Casimir inequalities for a spin-½ Heisenberg strip with three sites, three pentagons and two hexagons per cell

Each cell n ∈ ℤ has spins aₙ, bₙ and cₙ of length ½ (ħ = 1), and

H = Σₙ [aₙ·bₙ + cₙ·aₙ₊₂ + aₙ·aₙ₊₁ + bₙ·cₙ − bₙ·cₙ₊₁].

Bound the ground-state energy per cell, e, in exact rationals by adding angular momenta.

Bounds and percentage ranges are rounded outwards (lower ends down, upper ends up), but a fraction's decimal after ≈ is rounded to the nearest. The gap and percentages come from the printed bounds.

Averaged over n, let x = ⟨aₙ·bₙ + cₙ·aₙ₊₂⟩/2, y = ⟨aₙ·aₙ₊₁⟩, z = ⟨bₙ·cₙ⟩ and u = ⟨bₙ·cₙ₊₁⟩, so that e = 2x + y + z − u. A block here is two groups of spins, with one coupling inside each and one between them. The pairs in a group of total length A add up to [A(A + 1) − Σs(s + 1)]/2, and groups of lengths A ≥ B have a scalar product in [−B(A + 1), AB]. A block's lowest level, averaged over its images under the lattice's symmetries, is a linear inequality on the means, and a linear program combines these.

Single bonds give x ≥ −3/4, y ≥ −3/4, z ≥ −3/4 and u ≤ 1/4, so e ≥ −3/2 − 3/4 − 3/4 − 1/4 = −13/4 = −3.25.

Blocks of three spins:
- a₃·(c₁ + b₃) ≥ −½×(1 + 1), so x ≥ −1/2 (the last optimum had −3/4).
- b₁·(a₁ + c₁) ≥ −½×(1 + 1), so x + z ≥ −1 (was −3/2).
- a₂·(a₁ + a₃) ≥ −½×(1 + 1), so y ≥ −1/2 (was −3/4).
Then e = x + (x + z) + y − u ≥ −1/2 − 1 − 1/2 − 1/4 = −9/4 = −2.25. An optimal point is x = −1/2, y = −1/2, z = −1/2, u = 1/4.

Blocks of four spins:
- a₃·(c₁ + a₂ + b₃) ≥ −½×(3/2 + 1), so 2x + y ≥ −5/4 (was −3/2).
- a₂·(a₁ + b₂ + a₃) ≥ −½×(3/2 + 1), so x + 2y ≥ −5/4 (was −3/2).
Then e = (1/3)(2x + y) + (1/3)(x + 2y) + (x + z) − u ≥ −5/12 − 5/12 − 1 − 1/4 = −25/12 ≈ −2.0833. An optimal point is x = −5/12, y = −5/12, z = −7/12, u = 1/4.

Blocks of five spins:
- a₃·(c₁ + a₂ + b₃ + a₄) ≥ −½×(2 + 1), so x + y ≥ −3/4 (was −5/6).
Then e = (x + y) + (x + z) − u ≥ −3/4 − 1 − 1/4 = −2. An optimal point is x = −1/4, y = −1/2, z = −3/4, u = 1/4. Such blocks of six gain nothing in x, y, z and u alone.

Bring in the uncoupled p = ⟨bₙ·aₙ₊₁ + cₙ·aₙ₊₁⟩/2 and q = ⟨aₙ·cₙ + bₙ·aₙ₊₂⟩/2, which must cancel in the end:
- (a₁ + b₁ + c₁)² ≥ 3/4 (spin ½ or more) puts its three pairs' sum at or above (3/4 − 3×3/4)/2, so x + z + q ≥ −3/4.
- With a₁ + a₂ of length 0 or 1, −2 c₁·(a₁ + a₂) + a₁·a₂ is at least 0 − 3/4 = −3/4 or −1 + 1/4 = −3/4, so y − 2p − 2q ≥ −3/4.
- With b₁ + a₂ of length 0 or 1, −2 c₂·(b₁ + a₂) + b₁·a₂ is at least 0 − 3/4 = −3/4 or −1 + 1/4 = −3/4, so −2u + p − 2q ≥ −3/4.
Then e = (2/3)(x + y) + (1/6)(2x + y) + (x + z + q) + (1/6)(y − 2p − 2q) − (1/3)u + (1/3)(−2u + p − 2q) ≥ −1/2 − 5/24 − 3/4 − 1/8 − 1/12 − 1/4 = −23/12 ≈ −1.9167. An optimal point is x = −1/2, y = −1/4, z = −5/12, u = 1/4, p = 1/12, q = 1/6.

All two-group blocks of up to six among nine consecutive spins (ordered a₁, b₁, c₁, a₂, …), with 17 unknowns, give e ≥ −1.8139 from 14 inequalities, a separate certificate that is not printed. The uncoupled p and q were picked with hindsight, by trying subsets of the means in this program's certificate.

From above, take products of blocks in which two groups at full length are coupled to their least total spin. The projection theorem gives the moments, and a bond between blocks has their product. Periods of 1, 2 and 3 cells were searched.
- Single spins, repeated every three cells: point a₁, c₁, b₂, b₃, c₃ up and b₁, a₂, c₂, a₃ down. Then x = −1/4, y = (−2×1/4 + 1/4)/3 = −1/12, z = (−2×1/4 + 1/4)/3 = −1/12 and u = 1/4, so e ≤ −11/12 ≈ −0.9167.
- Pairs, repeated every two cells: couple a₁ with a₂ to a singlet, so that ⟨a₁·a₂⟩ = −3/4; likewise b₁ with c₁; likewise b₂ with c₂. Then x = 0, y = (−3/4 + 0)/2 = −3/8, z = −3/4 and u = 0, so e ≤ −9/8 = −1.125.
- Up to five spins, repeated every three cells: couple c₁ + b₃ (spin 1) with a₃ to total spin ½, pointing down, so that, for example, ⟨c₁·a₃⟩ = −1/2, ⟨cᶻ₁⟩ = −1/3 and ⟨aᶻ₃⟩ = 1/6; likewise c₂ + b₄ with a₄, pointing up; likewise c₃ + b₅ with a₅, pointing up. Then x = −1/2, y = (1/36 − 2×1/36)/3 = −1/108, z = (−2×1/9 + 1/9)/3 = −1/27 and u = 1/9, so e ≤ −125/108 ≈ −1.1574.

Numerically, locally translation-invariant density matrices on 11 spins certify e ≥ −1.572 (0.9 s for the best cluster tried), and a matrix-product state of bond dimension 32 certifies e ≤ −1.509 (2 s). The gap between the rational bounds −1.8139 (from all two-group blocks) and −125/108 is 0.6565, about 44% of |e| ≈ 1.509. By the numerical bounds, the rational lower bound's own error is 36 to 47% of that gap.

The matrix-product state has x = −0.362, y = −0.204, z = −0.419, u = 0.164, p = 0.055 and q = 0.134 (uncertified). Its excess over −23/12 is the sum of each inequality's slack times its multiplier:

inequality | slack | multiplier | product
x + y ≥ −3/4 | 0.184 | 2/3 | 0.123
2x + y ≥ −5/4 | 0.322 | 1/6 | 0.054
x + z + q ≥ −3/4 | 0.103 | 1 | 0.103
y − 2p − 2q ≥ −3/4 | 0.168 | 1/6 | 0.028
u ≤ 1/4 | 0.086 | 1/3 | 0.029
−2u + p − 2q ≥ −3/4 | 0.209 | 1/3 | 0.070

These products, from the rounded means, add up to 0.407.